Band bottom of a tetragonal array of antidots with space group P4/nmm

A particle in the infinite continuum has H = −∇²/(4π²) + V. The cell is spanned by perpendicular vectors of lengths 1, 1 and 0.8. With centres in fractional coordinates, V = 2 in balls of radius 0.21 centred at (1/4, 1/4, 0.15) and (3/4, 3/4, 0.85); and V = 0 elsewhere. Bound its least energy E₀.

Bounds are rounded outwards (lower ones down, upper ones up), and each term in a sum's upper bound is rounded up. Percentage widths come from the printed numbers.

The balls fill f = 2×(4π/3)×0.21³/0.8 ≈ 0.09698 of the cell. So ⟨V⟩ ≈ 0.19396, its variance is σ² ≈ 0.3503, and 0 ≤ E₀ ≤ 0.1940. Wave vectors are listed in the reciprocal basis, so exp(2πi G·r) is periodic for integers G = (h, j, l), and |G|² = h² + j² + 1.5625l². The ground state is periodic, and every wave but the constant has kinetic energy t = |G|² ≥ 1. Temple's bound is ⟨V⟩ − σ²/(1 − ⟨V⟩) ≥ −0.241, no better than min V. Capping all those t at 1 lowers H to 1 + V minus the projector on the constant. So E is a lower bound if 1 + V − E is positive, with harmonic mean at least 1. At E = 0.0661 that mean is 1/(0.09698/2.9339 + 0.90302/0.9339) ≈ 1.00001.

The Fourier coefficients are V(G) = V f F S, where F = 3(sin x − x cos x)/x³ at x = 2π|G| × radius, and S is the mean of exp(−2πi G·r) over the centres. Let w sum |V(G)|² over a set of equivalent G, so that by Parseval the w total σ². Among the first shells, it vanishes for (1, 0, 0) and (2, 1, 0). Off the constant, H ≥ t, so by the Schur complement any E below 1 with Σ w/(t − E) ≤ ⟨V⟩ − E is a lower bound. Try E = 0.0791, with F and w calculated from unrounded values:

G | count | t | x | F | S | w | w/(t − 0.0791) ≤
(0, 0, 1) | 2 | 1.5625 | 1.65 | 0.753 | 0.588 | 0.01474 | 0.00994
(1, 1, 0) | 4 | 2 | 1.87 | 0.692 | −1 | 0.072149 | 0.03756
(1, 0, 1) | 8 | 2.5625 | 2.11 | 0.619 | −0.809 | 0.075567 | 0.03043
(1, 1, 1) | 8 | 3.5625 | 2.49 | 0.502 | −0.588 | 0.02625 | 0.00754
(2, 0, 0) | 4 | 4 | 2.64 | 0.456 | −1 | 0.03131 | 0.00799
(2, 0, 1) | 8 | 5.5625 | 3.11 | 0.313 | −0.588 | 0.01016 | 0.00186

The remaining 0.1201, or 34% of σ², has t ≥ 6.25 and adds at most 0.01947. The total, 0.11479, is under ⟨V⟩ − E ≥ 0.11486, so E₀ ≥ 0.0791, which beats 0.0661.

Now keep all waves below t = Λ, and write [g] for a function's matrix in them. Schur's bound subtracts ([V²] − [V]²)/(Λ − E) from [V]. Capping the kinetic energy at Λ replaces [V] by [1/(Λ + V − E)]⁻¹ − Λ + E, since a positive g is at least [1/g]⁻¹. Either way, E is a lower bound if t plus that matrix has no eigenvalue below E.

waves | Λ | Ritz (upper) | Schur | capped | width/(⟨V⟩ − E₀) | time
1 | 1 | 0.20 | −0.12 | 0.06 | 211% | 2 ms
19 | 3.56 | 0.138 | 0.107 | 0.114 | 36% | 4 ms
47 | 6.25 | 0.1304 | 0.1198 | 0.1213 | 14% | 7 ms
153 | 13 | 0.1287 | 0.1245 | 0.1249 | 5.7% | 25 ms
395 | 24.25 | 0.1277 | 0.1263 | 0.1263 | 2.1% | 0.2 s
1011 | 45 | 0.12748 | 0.12687 | 0.12688 | 0.90% | 2.1 s

So 0.12688 ≤ E₀ ≤ 0.12748. The table's percentages take ⟨V⟩ − E₀ as 0.06648. From 153 waves on, the width falls about as Λ^−1.5. The Ritz state has kinetic energy 0.044, and 4.2% of its weight in the balls, which fill 9.7%.

Second-order perturbation theory has Σw/t ≈ 0.00943 + 0.03607 + 0.02949 + 0.00737 + 0.00783 + 0.00183, plus at most 0.01922. Its energy, in [0.0827, 0.1020], is provably too low.

At other strengths:

V scaled by | ⟨V⟩ | capped, one wave | E₀ from 395 waves
−1 | −0.1940 | −1.1664 | [−0.3661, −0.3613]
0.25 | 0.0485 | 0.0330 | [0.04284, 0.04297]
1 | 0.1940 | 0.0661 | [0.1263, 0.1277]
4 | 0.7758 | 0.0870 | [0.2469, 0.2553]